Closed-walk bounds for the Γ-matrix Kitaev model on a bond-depleted checkerboard lattice, K = (1, 1, 3, 1)

Spins 3/2, each with five anticommuting Hermitian matrices Γ that square to 1, sit on an infinite checkerboard lattice with 1/3 of its bonds removed. Its 2D cell has eight sites (A1 to A4, B1 to B4), and B4(0,1) is B4 shifted by (0,1) cells. Each cell's 16 bonds form four symmetry classes:
class 1, K₁ = 1: A1–A2, A1–A3, A2–A4, A3–A4 (making squares)
class 2, K₂ = 1: A1–B1, A2–B3, A3–B4, A4–B2 (making dimers)
class 3, K₃ = 3: A1–B4, A2–B1, A3–B2, A4–B3 (making dimers)
class 4, K₄ = 1: A1–B4(0,1), A2–B1(1,0), A3–B2(−1,0), A4–B3(0,−1) (making dimers)
A site uses a different Γ for each of its bonds in H = Σ K ΓᵢΓⱼ. Bound the ground-state energy per site, e, without assuming a flux sector.

Bounds are rounded outwards (lower ones down, upper ones up). Gaps come from the printed bounds.

Kitaev's mapping turns H into free Majorana fermions with conserved bond signs uᵢⱼ = −uⱼᵢ = ±1. For the best signs, e = −⟨|ε|⟩/2, averaged over the eigenvalues ε of Mᵢⱼ = iKuᵢⱼ. Row sums show |ε| ≤ 7. The moments μₙ = ⟨εⁿ⟩ count closed walks, and odd loops cancel against their reverses. Let w₁, w₂, w₃, w₄ be the mean product of iu around these loops, from −1 (π flux) to 1:
w₁: A1–A2–A4–A3, one square a cell
w₂: A1–A2–A4–B2–A3–B4, four hexagons a cell
w₃: A1–A2–B3–A4–A3–B4, two hexagons a cell
w₄: A1–A2–B3–A4(0,1)–A3(0,1)–B4(0,1), two hexagons a cell
With ΣK² = 13 at A1 and 11 at B1,
  μ₂ = 12
  μ₄ = 206 + w₁
  μ₆ = 4137 + 72w₁ + 54w₂ + 27w₃ + 3w₄
  μ₈ = 89791 + 3208w₁ + 3600w₂ + 1800w₃ + 272w₄ + 712v
where −1 ≤ v ≤ 1 averages the 36 further loops a cell that 8 steps can trace.

Cauchy–Schwarz gives e ≥ −√μ₂/2 ≥ −1.7321. An even polynomial that touches t = |ε| from above at 3 and 5 uses more:
  17775 + 3811t² − 83t⁴ + t⁶ − 15360t = (t − 3)²(t − 5)²(79 + 16t + t²) ≥ 0.
Averaging gives 15360⟨|ε|⟩ ≤ 50546 − 11w₁ + 54w₂ + 27w₃ + 3w₄, which is at most 50641, at w₁ = −1, w₂ = 1, w₃ = 1 and w₄ = 1. So e ≥ −50641/30720 > −1.6485.

For a trial sector, take u = 1 along each bond as listed, but −1 on A3–A4, A1–B4 and A4–B3(0,−1), repeated in every cell. Then w₁ = −1, w₂ = 1, w₃ = 1 and w₄ = 1, and this sector has μ₄ = 205 and μ₆ = 4149. Hölder's inequality gives e ≤ −√(μ₂³/μ₄)/2 ≤ −1.4516, and polynomials under |ε| of degree 8, 12 and 60 give −1.5762, −1.6106 and −1.6274. An uncertified band sum is −1.6275.

Any even polynomial above |ε| on [0, 7] bounds e from below once every loop is given its worst flux. A linear program picks one of each degree, and Sturm's theorem checks it. The last two columns describe the uncertified optimum, and like the gap they use the loop relations.
degree | loop types | e ≥ | with loop relations | relative gap to −1.6274 | touches at t | w₁, w₂, w₃, w₄
2 | 0 | −1.7321 | −1.7321 | 6.4% | 3.5 | –
4 | 1 | −1.6894 | −1.6894 | 3.8% | 3.2, 7.0 | −1
6 | 4 | −1.6426 | −1.6426 | 0.93% | 2.5, 4.8 | 1, 1, 1, 1
8 | 16 | −1.6393 | −1.6390 | 0.71% | 2.4, 4.6, 7.0 | 1, 1, 1, 0
10 | 48 | −1.6320 | −1.6310 | 0.22% | 1.9, 3.8, 5.1 | −1, 1, 1, 1
12 | 185 | −1.6313 | −1.6303 | 0.18% | 1.9, 3.7, 5.0, 7.0 | −1, 1, 1, 1
The 3152 loop relations at degree 12 are among the linear inequalities that follow when two loops' signs fix that of a third.

The best lower bound is the table's entry for degree 12 with loop relations, from a separate polynomial that isn't printed. So −1.6303 ≤ e ≤ −1.6274. The 0.0029 between the bounds is too wide for this energy argument to fix the sign of w₁, w₂ or w₃. Only w₁, w₂ and w₃ were tested in this way.